Bottom of the lowest band, from local energies, in a rectangular lattice with plane group pg

A particle in the infinite continuum has H = −∇² + V, where

V = −0.2 C₁ − 0.2 C₂ − 0.1 C₃
C₁ = cos x
C₂ = sin x sin y
C₃ = sin 2y

The coordinates are the phases bᵢ·r of the cell's reciprocal basis, so ∇² = ∂x² + 0.75∂y², with energies in units of ħ²b₁²/2m. Reciprocal vectors G = (h, j) have integer entries, and |G|² = h² + 0.75j². Bound the least energy E₀, which is measured from V's mean.

Bounds are rounded outwards (lower ones down, upper ones up). Percentages come from the printed numbers.

Term by term V ≥ −(0.2×1 + 0.2×1 + 0.1×1) = −0.5, and subdividing the cell proves V ≥ v = −0.353. To improve on E₀ ≥ −0.353, write H = (∇ + ∇S)†·(∇ + ∇S) + ε, with S real and periodic. Here ε = V + ∇²S − |∇S|² is the local energy of exp(−S). The first term is nonnegative and annihilates exp(−S), so min ε ≤ E₀ ≤ max ε (Barta).

Build S from C₁, C₂ and C₃. Each symmetrized wave C below has −∇²C = tC, so its coefficient in ∇Cᵢ·∇Cⱼ is that in CᵢCⱼ times (tᵢ + tⱼ − t)/2.

wave | t | size at most
C₁ | 1 | 1
C₂ | 1.75 | 1
C₃ | 3 | 1
C₄ = sin x cos y | 1.75 | 1
C₅ = cos 2y | 3 | 1
C₆ = cos 2x | 4 | 1
C₇ = cos x sin 2y | 4 | 1
C₈ = sin 2x sin y | 4.75 | 1
C₉ = cos 2x cos 2y | 7 | 1
C₁₀ = sin x cos 3y | 7.75 | 1
C₁₁ = cos 4y | 12 | 1

C₁² = 1/2 + (1/2) C₆, so |∇C₁|² = 1/2 − (1/2) C₆
C₁C₂ = (1/2) C₈, so ∇C₁·∇C₂ = −(1/2) C₈
C₁C₃ = C₇, so ∇C₁·∇C₃ = 0
C₂² = 1/4 − (1/4) C₅ − (1/4) C₆ + (1/4) C₉, so |∇C₂|² = 7/16 − (1/16) C₅ + (1/16) C₆ − (7/16) C₉
C₂C₃ = (1/2) C₄ − (1/2) C₁₀, so ∇C₂·∇C₃ = (3/4) C₄ + (3/4) C₁₀
C₃² = 1/2 − (1/2) C₁₁, so |∇C₃|² = 3/2 + (3/2) C₁₁

For S = s₁C₁ + s₂C₂ + s₃C₃, ε has mean −0.5 s₁² − 0.4375 s₂² − 1.5 s₃², and its terms include C₁ times −0.2 − s₁, C₂ times −0.2 − 1.75 s₂ and C₃ times −0.1 − 3 s₃.

The coefficients −0.2, −4/35 and −1/30 would make ∇²S cancel V. Tuned for a term-by-term estimate, S = −0.2 C₁ − 0.11 C₂ − 0.033 C₃ gives
ε = −0.02692725 − 0.0075 C₂ − 0.001 C₃ − 0.005445 C₄ + 0.00075625 C₅ + 0.01924375 C₆ + 0.022 C₈ + 0.00529375 C₉ − 0.005445 C₁₀ − 0.0016335 C₁₁.
The waves add up to at most 0.06832 in size, so E₀ ≥ −0.0953.

Tuned for the true minimum, S = −0.18 C₁ − 0.11 C₂ − 0.033 C₃ gives
ε = −0.02312725 − 0.02 C₁ − 0.0075 C₂ − 0.001 C₃ − 0.005445 C₄ + 0.00075625 C₅ + 0.01544375 C₆ + 0.0198 C₈ + 0.00529375 C₉ − 0.005445 C₁₀ − 0.0016335 C₁₁.
At (π/2, 0), ε ≈ −0.0556, and subdivision proves −0.0578 ≤ ε ≤ 0.022 everywhere.

Since min ε is concave in S, it can be maximized numerically, and then proved by subdivision. The listed waves join S in order of their terms' sizes in the last ε above. The shortfall is measured from the upper end of −0.026893 ≤ E₀ ≤ −0.026892, which Ritz's method and a Schur complement give in 434 fully symmetric functions (the ground state is positive, so it has that symmetry).

waves in S | rounded coefficients of C₁, C₂, C₃ | E₀ ≥ | relative shortfall | time
C₁, C₂ and C₃ | −0.17, −0.10, −0.034 | −0.0561 | 109% | 31 ms
+ C₆, C₈ | −0.19, −0.11, −0.033 | −0.0409 | 52% | 47 ms
+ C₄, C₉, C₁₀ | −0.20, −0.11, −0.033 | −0.0318 | 18% | 41 ms
+ C₅, C₇, C₁₁ | −0.20, −0.11, −0.033 | −0.0294 | 9.3% | 37 ms
+ 11 more from the previous row's ε | −0.20, −0.11, −0.033 | −0.02769 | 3.0% | 0.1 s
+ 22 more from the previous row's ε | −0.20, −0.11, −0.033 | −0.02727 | 1.4% | 0.3 s

Second-order perturbation theory gives −0.2²×(1/2)/1 − 0.2²×(1/4)/1.75 − 0.1²×(1/2)/3 ≈ −0.02738, which is provably too low, by about 1.8% of |E₀|.

Scale V by λ, and compare the first row's bound and relative shortfall with those of the Schur complement on the 6 functions of least t, which lowers λV among the rest to a floor proved afresh for each λ. Barta's bounds use the unrounded coefficients.

λ | E₀ at most | floor of λV | rounded coefficients in S | Barta | Schur
0.25 | −0.001709325 | −0.0882 | −0.049, −0.028, −0.0084 | −0.00399 (133%) | −0.001709336 (0.00064%)
1 | −0.026892 | −0.353 | −0.17, −0.10, −0.034 | −0.0561 (109%) | −0.026903 (0.041%)
4 | −0.3571 | −1.42 | −0.42, −0.29, −0.12 | −0.535 (50%) | −0.3639 (1.9%)
16 | −2.91 | −5.65 | −0.88, −0.71, −0.34 | −3.46 (19%) | −3.87 (33%)

Barta's bound is the higher only at λ = 16.